Ground-space overlaps and the gap of a qutrit chain with a matrix-product ground state

On an infinite chain with the states |0⟩, |1⟩, |2⟩, Ω has amplitudes ⋯A(s₁)A(s₂)⋯, where
A(0) = [[1,0], [1,2]]
A(1) = [[1,2], [0,1]]
A(2) = [[1,0], [2,0]]
In H = Σhᵢ, each h projects 2 adjacent sites on the kernel of their density matrix in Ω. Bound the bulk gap Δ.

All bounds are rounded outwards (lower ones down, upper ones up). Percentages come from the printed bounds.

The entries of A(s₁)A(s₂) give the 2-site states that occur in Ω:
(1,1): |00⟩ + |01⟩ + |02⟩ + 3|10⟩ + |11⟩ + 5|12⟩ + |20⟩ + |21⟩ + |22⟩
(1,2): 2|01⟩ + 4|10⟩ + 4|11⟩ + 2|21⟩
(2,1): 3|00⟩ + |01⟩ + 5|02⟩ + |10⟩ + 2|12⟩ + 2|20⟩ + 2|21⟩ + 2|22⟩
(2,2): 4|00⟩ + 4|01⟩ + 2|10⟩ + |11⟩ + 4|21⟩
They span 4 of 9 dimensions. Products of length 2 span all 2×2 matrices and 3 sites have exactly 4 zero-energy states. So on any longer stretch those differ only by their end indices, and Ω is the infinite chain's only one.

Lower bounds. Let εₘ be the least nonzero level of m consecutive terms with open ends. Terms more than 1 apart commute, so their products are ≥ 0, and ‖h‖ ≤ 1. Squaring the block and adding its translates, as Knabe did, then gives Δ ≥ (mεₘ − 1)/(m − 1). Gosset and Mozgunov's weights j(m + 1 − j) on the terms give (35/32)(ε₅ − 1/7) at m = 5. A semidefinite program also finds a γ for which H² − γH splits into positive m-term pieces and positive distant products, so Δ ≥ γ.
m | largest matrix | εₘ ≥ | Knabe | Gosset–Mozgunov | unknowns in the program | γ | seconds
2 | 27 | 0.4110 | none | none | 15 | 0.245 | 0.02
3 | 81 | 0.3559 | 0.0338 | 0.0776 | 276 | 0.27147 | 0.2
4 | 243 | 0.3261 | 0.101 | 0.150 | 3003 | 0.272022 | 11
5 | 729 | 0.3094 | 0.136 | 0.182 | – | not run | 0.5

The transfer map E(X) = ΣA(s)XA(s)ᵀ is [[3,2,2,4], [3,3,0,2], [3,0,3,2], [5,2,2,5]] on X₁₁,X₁₂,X₂₁,X₂₂. From (x + 1)(x − 1)(x − 3)(x − 11) = 0 its top eigenvalue is λ = 11, with left eigenvector L = [[2,1], [1,2]] and right R = [[10,7], [7,13]]. The next in modulus is 3, so the correlation length is 0.770.

Inner products of n-site ground states are entries of Eⁿ:
E²: [[41,20,20,40], [28,19,10,28], [28,10,19,28], [52,26,26,53]]
E³: [[443,222,222,444], [311,169,142,310], [311,142,169,310], [577,288,288,577]]
E⁴: [[4881,2440,2440,4880], [3416,1749,1668,3416], [3416,1668,1749,3416], [6344,3172,3172,6345]]
E⁵: [[53683,26842,26842,53684], [37579,18911,18668,37578], [37579,18668,18911,37578], [69789,34894,34894,69789]]
They fix δ = ‖G_XY G_YZ − G_XYZ‖, where G projects on the zero-energy states of adjacent stretches X, Y, Z. Following Fannes, Nachtergaele and Werner, cover the chain by blocks XY of m terms, s = |X| = |Z| sites apart. Each is at least εₘ(1 − G), and those projectors add up to an operator with gap at least 1 − 2δ. Averaging over the s placements gives Δ ≥ (s/m)εₘ(1 − 2δ):
2+1+2 sites: δ ≤ 0.593, no bound
2+2+2 sites: δ ≤ 0.132, Δ ≥ (2/3)·0.3559·0.736 ≥ 0.174
3+2+3 sites: δ ≤ 0.132, Δ ≥ (3/4)·0.3261·0.736 ≥ 0.180
3+3+3 sites: δ ≤ 0.0394, Δ ≥ (3/5)·0.3094·0.9212 ≥ 0.171
Nachtergaele's martingale method instead sorts an excitation by the leftmost site Z at which it leaves the ground space. If YZ has n sites and m terms, X is infinite and δ√n < 1, then Δ ≥ εₘ(1 − δ√n)²/m:
∞+2+1 sites: δ ≤ 0.128, δ√3 ≤ 0.222, Δ ≥ 0.4110·0.778²/2 ≥ 0.124
∞+3+1 sites: δ ≤ 0.038, δ√4 ≤ 0.076, Δ ≥ 0.3559·0.924²/3 ≥ 0.101
∞+4+1 sites: δ ≤ 0.0102, δ√5 ≤ 0.023, Δ ≥ 0.3261·0.977²/4 ≥ 0.0778
∞+5+1 sites: δ ≤ 0.0028, δ√6 ≤ 0.007, Δ ≥ 0.3094·0.993²/5 ≥ 0.0610

One site has density matrix [[248,211,160], [211,272,131], [160,131,140]]/660. A single mode Σₓe^(ikx)(Oₓ − ⟨O⟩)Ω is orthogonal to Ω, so Δ is at most its energy f/S, where f and S are the Fourier sums over all x of ⟨O₀†HOₓ⟩ and of the connected Cₓ = ⟨O₀†Oₓ⟩. Cₓ and S come from unrounded values:
O | ⟨O⟩ | C₀, C₁, C₂ | f | k | S | Δ ≤
|0⟩⟨0| | 62/165 | 0.235, 0.00591, −0.00260 | 0.337 + 0.0155 cos k | π/2 | 0.240 | 1.41
|0⟩⟨1| | 211/660 | 0.310, 0.0576, 0.0107 | 0.3908 + 0.03315 cos k | 0 | 0.4549 | 0.932
|0⟩⟨2| | 8/33 | 167/1089, −41/2178, −13/23958 | 0.240 − 0.0478 cos k | π | 0.191 | 1.51
|1⟩⟨0| | 211/660 | 0.274, 0.0576, 0.0107 | 0.1905 + 0.005471 cos k | 0 | 0.4186 | 0.469
|1⟩⟨1| | 68/165 | 0.242, −0.0745, 0.00441 | 0.16673 − 0.091836 cos k | π | 0.40147 | 0.645
|1⟩⟨2| | 131/660 | 0.173, 0.0598, 0.0122 | 0.146 + 0.0451 cos k | 0 | 0.325 | 0.588
|2⟩⟨0| | 8/33 | 0.317, −41/2178, −13/23958 | 0.3426 − 0.09444 cos k | 0 | 0.2774 | 0.895
|2⟩⟨1| | 131/660 | 0.373, 0.0598, 0.0122 | 0.43035 − 0.019496 cos k | 0 | 0.52470 | 0.784
|2⟩⟨2| | 7/33 | 182/1089, −28/1089, 28/11979 | 0.1785 − 0.01820 cos k | π | 406/1815 | 0.880
Optimizing a plane wave of one tensor that replaces the A's on 1, 2, 3, 4, 5 sites (8, 24, 72, 216, 648 parameters, 3 s) gives Δ ≤ 0.27281, 0.272115, 0.272101, 0.272100, 0.272100 at k = 0.

So 0.272022 ≤ Δ ≤ 0.272100, a width of 0.029% of the upper bound. Overlapping blocks reach 66% of the upper bound, and the martingale method 46%.